Bound states of a network with ten attractive vertices and four leads

The wires are AB, AC, CK, EH, GJ, HK, KM of length 1; BD, BE, DF, DG, HI, IL of length 2. Half-infinite leads start at A, B, C and K. A continuous ψ has the energy ∫ψ′² + Σαψ(vertex)², with α = −1 at B, C, D, E, F, G, H, I, K and M; α = 0 at A, J and L. Count the levels λ = −κ² below the continuum, and bound them.

Bounds on λ and κ are rounded outwards (lower ones down, upper ones up), and for the supersolution κ coth κℓ is rounded down and κ/sinh κℓ up. Percentages and factors come from the printed bounds, and are rounded up.

For given vertex values, named after the vertices, the least energy is approached with ψ linear on the wires and nearly constant on the leads:

2A² + B² + C² + D²/2 + E²/2 − F²/2 + G²/2 + 3H²/2 + J² + 2K² + L²/2 − 2AB − 2AC − BD − BE − 2CK − DF − DG − 2EH − 2GJ − HI − 2HK − IL − 2KM
= −(1/2)(F + D)² + (J − G)² − (1/2)(G + D)² + (3/2)(D − B/3)² + (1/2)(L − I)² − (1/2)(I + H)² + 2(A − B/2 − C/2)² + (1/3)(B − 3C/2 − 3E/2)² − (1/4)(C + 3E + 4K)² + 2(E − H/2 + 3K/2)² + (3/2)(H + K/3)² + (4/3)(K − 3M/4)² − (3/4)M².

With five negative squares, there are exactly five negative levels.

Cutting every wire at its midpoint lowers all levels, and forcing ψ = 0 at a vertex's neighbours raises the lowest. Either way, each attractive vertex is left at the centre of a star, whose κ solves one equation.

vertex | cut star | pinned star
B | κ[1 + tanh(κ/2) + 2 tanh(κ)] = 1, κ ≤ 0.474 | unbound: Σ1/ℓ = 2 ≥ 1
C | κ[1 + 2 tanh(κ/2)] = 1, κ ≤ 0.624 | unbound: Σ1/ℓ = 2 ≥ 1
D | κ[3 tanh(κ)] = 1, κ ≤ 0.612 | unbound: Σ1/ℓ = 3/2 ≥ 1
E, G | κ[tanh(κ/2) + tanh(κ)] = 1, κ ≤ 0.888 | unbound: Σ1/ℓ = 3/2 ≥ 1
F | κ[tanh(κ)] = 1, κ ≤ 1.2 | κ[coth(2κ)] = 1, κ ≥ 0.957
H | κ[2 tanh(κ/2) + tanh(κ)] = 1, κ ≤ 0.745 | unbound: Σ1/ℓ = 5/2 ≥ 1
I | κ[2 tanh(κ)] = 1, κ ≤ 0.772 | unbound: Σ1/ℓ = 1 ≥ 1
K | κ[1 + 3 tanh(κ/2)] = 1, κ ≤ 0.553 | unbound: Σ1/ℓ = 3 ≥ 1
M | κ[tanh(κ/2)] = 1, κ ≤ 1.544 | unbound: Σ1/ℓ = 1 ≥ 1

So −2.39 ≤ λ₁ ≤ −0.915.

For given vertex values, the least energy plus κ²∫ψ² is a quadratic form. Its matrix Q has the diagonal α + κ×(leads) + Σκ coth κℓ and the off-diagonals −κ/sinh κℓ. At κ = 1.01, (κ coth κℓ, κ/sinh κℓ) is (1.318, 0.849) for ℓ = 1; (1.046, 0.273) for ℓ = 2. Rounded down and applied to (1, 1, 1, 3, 2, 20, 2, 2, 1, 2, 2, 1, 6), Q gives

A: 3.646×1 − 0.849×(1 + 1) = 1.948
B: 3.420×1 − 0.849×1 − 0.273×(3 + 2) = 1.206
C: 2.646×1 − 0.849×(1 + 2) = 0.099
D: 2.138×3 − 0.273×(1 + 20 + 2) = 0.135
E: 1.364×2 − 0.273×1 − 0.849×2 = 0.757
F: 0.046×20 − 0.273×3 = 0.101
G: 1.364×2 − 0.273×3 − 0.849×2 = 0.211
H: 2.682×2 − 0.849×(2 + 2) − 0.273×1 = 1.695
I: 1.092×1 − 0.273×(2 + 1) = 0.273
J: 1.318×2 − 0.849×2 = 0.938
K: 3.964×2 − 0.849×(1 + 2 + 6) = 0.287
L: 1.046×1 − 0.273×1 = 0.773
M: 0.318×6 − 0.849×2 = 0.21

Such a positive vector with no negative row (a supersolution) makes Q positive semidefinite, so λ₁ ≥ −1.0201. In general Q has one negative pivot for each level below −κ². Take the pivots from A to M.

At κ = 1.001 they are 3.63, 3.19, 2.42, 2.09, 1.33, 0.0019, 0.626, 2.12, 1.04, 0.156, 3.27, 0.965, 0.092, and at 1 the negative one is G's −0.16, so −1.0021 ≤ λ₁ ≤ −1.0000.
At κ = 0.912 they are 3.44, 2.87, 2.20, 1.85, 1.19, −0.089, 1.20, 1.85, 0.872, 0.628, 2.91, 0.855, 0.00037, and at 0.911 the negative ones are F's −0.090 and M's −0.00073, so −0.8318 ≤ λ₂ ≤ −0.8299.
At κ = 0.629 they are 2.89, 1.93, 1.53, 1.14, 0.782, −0.394, 0.780, 0.876, 0.306, 0.0012, −2.02, 0.849, 0.161, and at 0.628 the negative ones are F's −0.40, J's −0.0017 and M's −0.20, so −0.3957 ≤ λ₃ ≤ −0.3943.
At κ = 0.583 they are 2.80, 1.79, 1.43, 1.03, 0.717, −0.451, 0.716, 0.686, 0.181, −0.143, −0.978, 1.46, 0.0063, and at 0.582 the negative ones are F's −0.45, J's −0.15, K's −1.1 and M's −0.00057, so −0.3399 ≤ λ₄ ≤ −0.3387.
At κ = 0.337 they are 2.41, 1.12, 0.871, 0.497, 0.288, −1.01, 0.365, −1.44, 0.296, −1.38, 2.17, −0.417, 0.0011, and at 0.336 the negative ones are F's −1.0, H's −1.5, J's −1.4, L's −0.43 and M's −0.0060, so −0.11357 ≤ λ₅ ≤ −0.11289.

Against those upper bounds, κ² of the deepest cut stars overstates the binding energies by at most a factor of 2.4, 74%, 100%, a factor of 2.4 and a factor of 5.3, and the supersolution, with κ set just above the numerical ground state's, overstates the first by at most 2.1%.

With R the inverse of the zero-energy form's matrix, changing one α by −1/Rᵥᵥ makes that form singular, and a level passes through zero.

vertex | α | Rᵥᵥ | the count becomes
A | 0 | 1 | 6 for α < −1
B | −1 | 0 | 5 for every α
C | −1 | 2 | 6 for α < −3/2
D | −1 | 2/3 | 6 for α < −5/2
E | −1 | 2/3 | 6 for α < −5/2
F | −1 | −4/3 | 4 for α ≥ −1/4
G | −1 | −4/3 | 4 for α ≥ −1/4
H | −1 | 2/3 | 6 for α < −5/2
I | −1 | −4/3 | 4 for α ≥ −1/4
J | 0 | −1/3 | 4 for α ≥ 3
K | −1 | 0 | 5 for every α
L | 0 | 2/3 | 6 for α < −3/2
M | −1 | −4/3 | 4 for α ≥ −1/4